The 1¹S → 2¹P oscillator strength of Ar¹⁶⁺, enclosed

Ar¹⁶⁺ has H = −½∇₁² − ½∇₂² − 18/r₁ − 18/r₂ + 1/r₁₂, in atomic units, in the continuum, with a fixed nucleus. ψ is its lowest ¹S state, 1¹S. ψ′ is the m = 0 member of the lowest odd ¹P level, ω higher. Bound T = |⟨ψ′|z₁ + z₂|ψ⟩| and f = 2ωT², using Hylleraas trial functions φ: exponentials times polynomials in r₁, r₂ and r₁₂, integrated in interval arithmetic. Bounds are rounded outwards. Widths are taken from the printed bounds; other table entries, intermediate steps and diagnostics use unrounded values.

As an exception, the bounds on f use the printed ones on T. The table's sines and the margin on T are rounded up, Temple's L down, and the share of the total strength outwards.

Dropping the repulsion lowers every level, so the second ¹S level of Ar¹⁶⁺ is above the bare 1s2s energy, β = −162(1 + 1/4) = −405/2 = −202.5. The 252-term function has the energy U = −312.907186054 and variance 0.000972, so Temple gives L = U − 0.000972/110.4 ≈ −312.90719486. φ = exp(−ζ(r₁ + r₂)), with ζ = 283/16, has E = −ζ² ≈ −312.847656, so by Eckart its angle to the 1¹S state has tan θ ≤ τ = √((E − L)/(β − E)) = √(0.059539/110.35) ≈ 0.02323.

Likewise the second ¹P level of Ar¹⁶⁺ is above the bare 1s3p energy, β = −162(1 + 1/9) = −180. The 286-term function has the energy U = −197.97792076 and variance 0.000379, so Temple gives L = U − 0.000379/17.98 ≈ −197.9779419. φ′ = z₂ exp(−18r₁ − 8.5r₂) + (1 ↔ 2) has E ≈ −197.967935, so by Eckart its angle to the 2¹P state has tan θ′ ≤ τ′ = √((E − L)/(β − E)) = √(0.010007/17.968) ≈ 0.02360.

So ω lies in [114.929244, 114.929275]. Let s and s′ be the sines of the two angles, and t the trial functions' matrix element. Replacing ψ′ by φ′ costs at most s′‖(z₁ + z₂)ψ‖, which is below s′/√ω by the Thomas–Reiche–Kuhn sum rule. Replacing ψ by φ then costs s times the rest of (z₁ + z₂)φ′ among the S states, at most D = √(⟨R²⟩/3 − t²) in φ′, where R is the sum of the two position vectors. For the pair above, t = 0.0575694 and D = √(0.116168/3 − 0.0575694²) ≈ 0.1882. So T is within 0.0236/10.72 + 0.0232×0.1882 < 0.00658 of t cos θ cos θ′, in [0.0509, 0.0642].

terms | seconds | s | s′ | t | D | T | f
1/1 | 1.3 (mostly shared set-up) | 0.0233 | 0.0236 | 0.057569 | 0.188 | [0.0509, 0.0642] | [0.595, 0.948]
3/4 | 0.21 | 0.0102 | 0.0157 | 0.057371 | 0.189 | [0.0539, 0.0608] | [0.667, 0.850]
7/10 | 0.30 | 0.00283 | 0.00814 | 0.058049 | 0.189 | [0.0567, 0.0594] | [0.738, 0.812]
13/20 | 0.44 | 0.00135 | 0.00420 | 0.057934 | 0.189 | [0.0572, 0.0586] | [0.752, 0.790]
22/35 | 0.74 | 0.000737 | 0.00238 | 0.057962 | 0.189 | [0.05760, 0.05833] | [0.762, 0.783]
50/84 | 4.1 | 0.000306 | 0.00111 | 0.057956 | 0.189 | [0.05779, 0.05812] | [0.7676, 0.7765]
95/165 | 10 | 0.000287 | 0.00109 | 0.057956 | 0.189 | [0.05780, 0.05812] | [0.7679, 0.7765]
252/286 | 39 | 0.000283 | 0.00109 | 0.057956 | 0.189 | [0.05780, 0.05812] | [0.7679, 0.7765]

The last f is 1.1% of its middle wide, with 65% of the error from the P state, which is 18.0 below its β. The line holds 38.3 to 38.9% of the total strength of 2. Without the repulsion, T would be 256/(243×18) = 0.05853, so the repulsion multiplies it by [0.9875, 0.9931].